The saturation field of a spin-(1, 3/2, ½) Heisenberg strip with three sites, one triangle and one pentagon per cell

Each cell n ∈ ℤ has spins aₙ, bₙ and cₙ of lengths 1, 3/2 and ½ (ħ = 1), and

H = H₀ − h Sᶻ_total, with H₀ = Σₙ [aₙ·bₙ + aₙ·cₙ + bₙ·cₙ + bₙ·aₙ₊₁ + cₙ·aₙ₊₂].

Bracket h_sat, the least h at which the polarized state is a ground state.

Upper bounds are rounded up, after adding a tiny safety margin.

The polarized state has ⟨H₀⟩ = 2 × 3/2 + 2 × 1/2 + 3/4 = 4.75 per cell. A magnon (one spin lowered by a step) of momentum k costs an eigenvalue of h + T, where the Hermitian matrix T has

T_aa = −4, T_bb = −2.5, T_cc = −3.5, T_ab = 0.5√6 (1 + e^(−ik)), T_ac = 0.5√2 (1 + e^(−2ik)), T_bc = 0.5√3.

With u = cos k, det(h + T) = h³ − 10h² − 2u²h − 3uh + 29h + 8u² + 13.5u − 21.5. This is h(h − 6)(h − 4) at k = 0 and (h − 3)(h² − 7h + 9) at k = π. Over all k, the largest root in h occurs at k = 0. Below it a magnon lowers the energy, so h_sat ≥ h₁ = 6, where det(h + T) = −4(u − 1)(u + 2.125).

For each spin let ν = s − Sᶻ and β = S⁺/√(2s). Then, summing the quadratic form over sites, H = const + β†(h + T)β + V, with

V = Σₙ [ν(aₙ)ν(bₙ) + ν(aₙ)ν(cₙ) + ν(bₙ)ν(cₙ) + ν(bₙ)ν(aₙ₊₁) + ν(cₙ)ν(aₙ₊₂) + (h − 4) ν(aₙ)(ν(aₙ) − 1)/2 + (h − 2.5) ν(bₙ)(ν(bₙ) − 1)/3].

At h = 6, with |A|² = A†A, β†(h + T)β = Σₙ [(1/42) |3a⁺ₙ + 7b⁺ₙ + 3c⁺ₙ + 3a⁺ₙ₊₁|² + (1/448) |4a⁺ₙ + 32c⁺ₙ − 3a⁺ₙ₊₁ + 7a⁺ₙ₊₂|² + (9/64) |a⁺ₙ − a⁺ₙ₊₁|² + (1/16) |a⁺ₙ − a⁺ₙ₊₂|²]. Every part is nonnegative at h₁, so h_sat = h₁ exactly.

For comparison, H is the sum of the translates of

K = a₂·b₂ + a₂·c₂ + b₂·c₂ + b₂·a₃ + c₁·a₃ − h[(1/2) (aᶻ₂ + aᶻ₃ + cᶻ₁ + cᶻ₂) + bᶻ₂],

whose polarized state lies below all its states with 1, 2, 3 and 4 magnons beyond h ≈ 6.00000, 5.723, 5.169 and 4.619 respectively (no larger number needs more than the highest of these), so h_sat ≤ 6.00001.

With coupling g on cₙ·aₙ₊₂, the cluster a₁…a₃ confirms each h₁ as h_sat to 0.00001:

g | h₁ | reached at
−1 | (7 + √13)/2 ≈ 5.3028 | k = 0
0.25 | (71 + √337)/16 ≈ 5.5848 | k = 0
0.5 | (37 + √73)/8 ≈ 5.6930 | k = 0
1.5 | (43 + √73)/8 ≈ 6.4430 | k = 0
2 | 7 | k = 0
3 | (13 + √13)/2 ≈ 8.3028 | k = 0